72 electrons with spin and two valleys in a two-dimensional parabolic dot

N = 72 electrons with spin and two valleys have H = Σ½(pᵢ² + rᵢ²) + ΣV(rᵢⱼ) on ℝ², in oscillator units, with V = 1/r for each of 2556 pair distances r. E is the ground-state energy.

Bounds are rounded outwards (lower ones down, upper ones up); a tiny safety margin can shift even round values. Gaps come from the printed numbers.

Filling shells gives 4 × 1 + 8 × 2 + 12 × 3 + 16 × 4 + 20 × 5 + 12 × 6 = 292 for V = 0, of which 291 is internal. Keeping fractions x of the internal kinetic energy and y of the trap leaves 291√(xy).

Tangent: convexity in r² gives 1/r ≥ 3/(2 × 4.45) − r²/(2 × 4.45³). Over 2556 pairs that uses 72 × 1/4.45³ = 0.81706 of the trap, so E ≥ 1 + 291√0.18294 + 3834/4.45, at least 987.03.

Pairs: give them 0.2 of the kinetic energy and 0.87 of the trap, as 0.4p²/72 + 0.87r²/144 + 1/r each. Its levels are certified to be at least 0.3542 if even and 0.3545 if odd, and the Young diagram [4¹⁸] allows the most even pairs, (2556 − 504)/2 = 1026. So E ≥ 1 + 291√(0.8 × 0.13) + 1026 × 0.3542 + 1530 × 0.3545 ≥ 1000.63. Giving them everything, as Hall and Post do, yields 986.22.

Onsager: centre a countercharge 72 on the centre of mass, ρ = 0, with surface density ∝ √(5.8² − ρ²). In the plane its potential is at least 54π(1 − ρ²/67.28)/5.8, and its self-energy is 1555.2π/5.8. Spreading each electron on a sphere of radius 5.8/√216 costs at most √216/5.8. As field energy is positive, ΣV + 0.86948 × ½Σρᵢ² ≥ 1 × (1263.570 − 182.445) up to rounding, so E ≥ 1 + 291√0.13052 + 1081.125, at least 1187.25.

From above, average the C(24, 12) determinants of least quanta at internal frequency Ω. By relative quanta q, with 1/r in units of √(πΩ/2):
q | pairs | ⟨1/r⟩ | product
0 | 240.978 | 1 | 240.978
1 | 525.494 | 1/2 | 262.747
2 | 332.672 | 1/2 | 166.336
3 | 505.659 | 3/8 | 189.622
4 | 256.197 | 3/8 | 96.074
5 | 328.563 | 5/16 | 102.676
6 | 139.760 | 5/16 | 43.675
7 | 145.659 | 35/128 | 39.829
8 | 46.640 | 35/128 | 12.753
9 | 30.494 | 63/256 | 7.504
10 | 3.884 | 63/256 | 0.956
The sum is 1163.150, so the energy is 1 + 145.5(Ω + 1/Ω) + 1457.792√Ω, and Ω = 0.32 gives E ≤ 1326.90.

Relative to the shift 1326.90 − 292, the gaps are 33% for the tangent, 32% for pairs and 13% for Onsager, so 1187.25 ≤ E ≤ 1326.90.

For other N:
N | free | tangent point | tangent bound | radius | Onsager | Ω | upper
36 | 104 | 3.6 | 312.72 | 4.65 | 355.28 | 0.36 | 415.89
71 | 286 | 4.4 | 964.45 | 5.75 | 1158.92 | 0.32 | 1296.26
73 | 298 | 4.45 | 1009.87 | 5.8 | 1215.86 | 0.32 | 1357.82
144 | 816 | 5.5 | 3107.87 | 7.2 | 3902.63 | 0.28 | 4220.47